Charge transfer with three strictly correlated electrons on 11 sites of a face-centred cubic lattice

A finite lattice model has three electrons, at most two per site. With coordinates in units of 1/√2, the sites are A (2,0,0), B (3,1,0), C (0,4,0), D (2,4,0), E (1,5,0), F (1,2,1), G (3,2,1), H (2,3,1), J (1,4,1), K (2,5,1), L (1,3,2). The softened Coulomb pair energy 120/√(r² + 2) is rounded to w = 69, 60, 54, 49, 45, 42, 40, 38, 36, 35, 31 at squared distances r² = 1, 2, 3, 4, 5, 6, 7, 8, 9, 10, 13. A pair on one site has w = 85. For 0 ≤ x ≤ 0.5 the mean occupations are ρ = A 0.4, B 0.2, C 0.2, D 0.3, E 0.1, F 0.5 − x, G 0.2, H 0.4, J 0.2, K x, L 0.5. A plan is a mixture of configurations (lists of occupied sites) with these means, and V(x) is the least mean repulsion of any plan.

The pair energies are
   A  B  C  D  E  F  G  H  J  K  L
A 85 69 35 38 31 54 54 45 36 31 40
B    85 36 45 35 54 69 54 40 36 42
C       85 60 69 54 40 54 69 54 54
D          85 69 54 54 69 69 69 54
E             85 45 40 54 69 69 49
F                85 60 69 60 45 69
G                   85 69 49 45 54
H                      85 69 60 69
J                         85 69 69
K                            85 54
L                               85

Lower bounds. For a potential u on the sites, let c be the least of repulsion minus summed u over the 275 configurations. Averaging over a plan gives V(x) ≥ c + Σ u_i ρ_i(x), a line of slope u_K − u_F. Each u below is optimal at the stated x, and a configuration that attains c is in brackets.
1. At x = 0, u = (0, 9, 16, 25, 7, 43, 24, 47, 31, 12, 36) has c = 134 − 63 = 71 (ACH) and Σuρ = 82.5 − 31x, so V ≥ 153.5 − 31x.
2. At x = 0.5, u = (0, 9, 32, 51, 33, 38, 29, 58, 56, 42, 45) has c = 143 − 107 = 36 (ADJ) and Σuρ = 108.5 + 4x, so V ≥ 144.5 + 4x.
3. Lines 1 and 2 cross at x ≈ 0.26, where u = (0, 9, 28.5, 38, 23, 39.5, 25.5, 49.5, 44.5, 29, 38) has c = 134 − 78 = 56 (ACH) and Σuρ = 93.75 − 10.5x, so V ≥ 149.75 − 10.5x.
4. Lines 1 and 3 cross at x ≈ 0.18, where u = (0, 9, 18, 27, 9, 43, 25, 49, 34, 15, 38) has c = 134 − 67 = 67 (ACH) and Σuρ = 86.3 − 28x, so V ≥ 153.3 − 28x.
5. Lines 2 and 3 cross at x ≈ 0.36, where u = (0, 9, 33, 43, 28, 39, 26, 55, 49, 34, 43) has c = 134 − 88 = 46 (ACH) and Σuρ = 102.1 − 5x, so V ≥ 148.1 − 5x.
6. Lines 1 and 4 cross at x ≈ 0.07, where u = (0, 9, 17, 26, 8, 43, 24, 48, 33, 14, 37) has c = 134 − 65 = 69 (ACH) and Σuρ = 84.4 − 29x, so V ≥ 153.4 − 29x.
7. Lines 3 and 4 cross at x ≈ 0.20, where u = (0, 9, 28, 37, 22, 40, 25, 49, 44, 28, 38) has c = 134 − 77 = 57 (ACH) and Σuρ = 93.1 − 12x, so V ≥ 150.1 − 12x.

Upper bounds. At both ends, and wherever the highest line changes, a plan attains it:
x = 0: 0.2 ADL + 0.2 AHL + 0.2 CFH + 0.1 BDL + 0.1 BFJ + 0.1 EFG + 0.1 FGJ costs 0.2·132 + 0.2·154 + 0.2·177 + 0.1·141 + 0.1·154 + 0.1·145 + 0.1·169 = 153.5.
Lines 1 and 6, x = 0.1/2 = 0.05: 0.2 ADL + 0.2 FGJ + 0.15 AHL + 0.1 BDL + 0.1 CFH + 0.1 EFH + 0.05 ACH + 0.05 BCL + 0.05 BFK costs 0.2·132 + 0.2·169 + 0.15·154 + 0.1·141 + 0.1·177 + 0.1·168 + 0.05·134 + 0.05·132 + 0.05·135 = 151.95.
Lines 6 and 4, x = 0.1: 0.2 ADL + 0.1 AHJ + 0.1 AHL + 0.1 BCL + 0.1 BDL + 0.1 CFH + 0.1 EFH + 0.1 FGJ + 0.1 FGK costs 0.2·132 + 0.1·150 + 0.1·154 + 0.1·132 + 0.1·141 + 0.1·177 + 0.1·168 + 0.1·169 + 0.1·150 = 150.5.
Lines 4 and 7, x = 3.2/16 = 0.2: 0.2 ADL + 0.2 AHJ + 0.1 BCL + 0.1 BDL + 0.1 CGL + 0.1 EFH + 0.1 FGK + 0.1 FHK costs 0.2·132 + 0.2·150 + 0.1·132 + 0.1·141 + 0.1·148 + 0.1·168 + 0.1·150 + 0.1·174 = 147.7.
Lines 7 and 3, x = 0.35/1.5 = 7/30: 0.2 AHJ + 1/6 ADL + 2/15 BDL + 2/15 CGL + 2/15 FHK + 1/15 BEL + 1/15 FGK + 1/30 ACH + 1/30 CFK + 1/30 EFH costs 0.2·150 + (1/6)·132 + (2/15)·141 + (2/15)·148 + (2/15)·174 + (1/15)·126 + (1/15)·150 + (1/30)·134 + (1/30)·153 + (1/30)·168 = 147.3.
Lines 3 and 5, x = 1.65/5.5 = 0.3: 0.2 ADL + 0.2 AHJ + 0.2 FHK + 0.1 BDL + 0.1 BEL + 0.1 CGK + 0.1 CGL costs 0.2·132 + 0.2·150 + 0.2·174 + 0.1·141 + 0.1·126 + 0.1·139 + 0.1·148 = 146.6.
Lines 5 and 2, x = 3.6/9 = 0.4: 0.2 ADL + 0.2 AHJ + 0.2 CGK + 0.1 BDL + 0.1 BKL + 0.1 EHL + 0.1 FHK costs 0.2·132 + 0.2·150 + 0.2·139 + 0.1·141 + 0.1·132 + 0.1·172 + 0.1·174 = 146.1.
x = 0.5: 0.2 ADL + 0.1 AHJ + 0.1 AHK + 0.1 BDL + 0.1 BKL + 0.1 CGK + 0.1 CHK + 0.1 EHL + 0.1 GJK costs 0.2·132 + 0.1·150 + 0.1·136 + 0.1·141 + 0.1·132 + 0.1·139 + 0.1·168 + 0.1·172 + 0.1·163 = 146.5.
Mixing neighbouring plans attains it in between, so V is exact throughout. Its greatest sag below its end-to-end chord is 3, and relative to that the largest gap was 51% with 2 lines, 12% with 3, 11% with 4 and 1.5% with 5 or 6.

At a kink two potentials are optimal, so their difference stops a combination of counts n from fluctuating:
x | slope | in every optimal plan
0.05 | −31 → −29 | n(JK) − n(ABFG) = −1
0.1 | −29 → −28 | n(ABF) = 1
0.2 | −28 → −12 | 13n(EK) + 10n(CDJ) − 3n(F) = 10, and also n(CDFJ) = 1
7/30 | −12 → −10.5 | n(DEK) − n(ABL) − 2n(F) = −1
0.3 | −10.5 → −5 | n(H) − n(CJ) − 9n(G) − 10n(AB) − 11n(F) = −10, and also n(ABFG) = 1
0.4 | −5 → 4 | 9n(DK) + 8n(J) + 6n(E) + 4n(GH) + 3n(L) + n(AB) = 13, and also n(CFJL) = 1
For any bias b between −28 and −12, V(x) − bx is least at x = 0.2.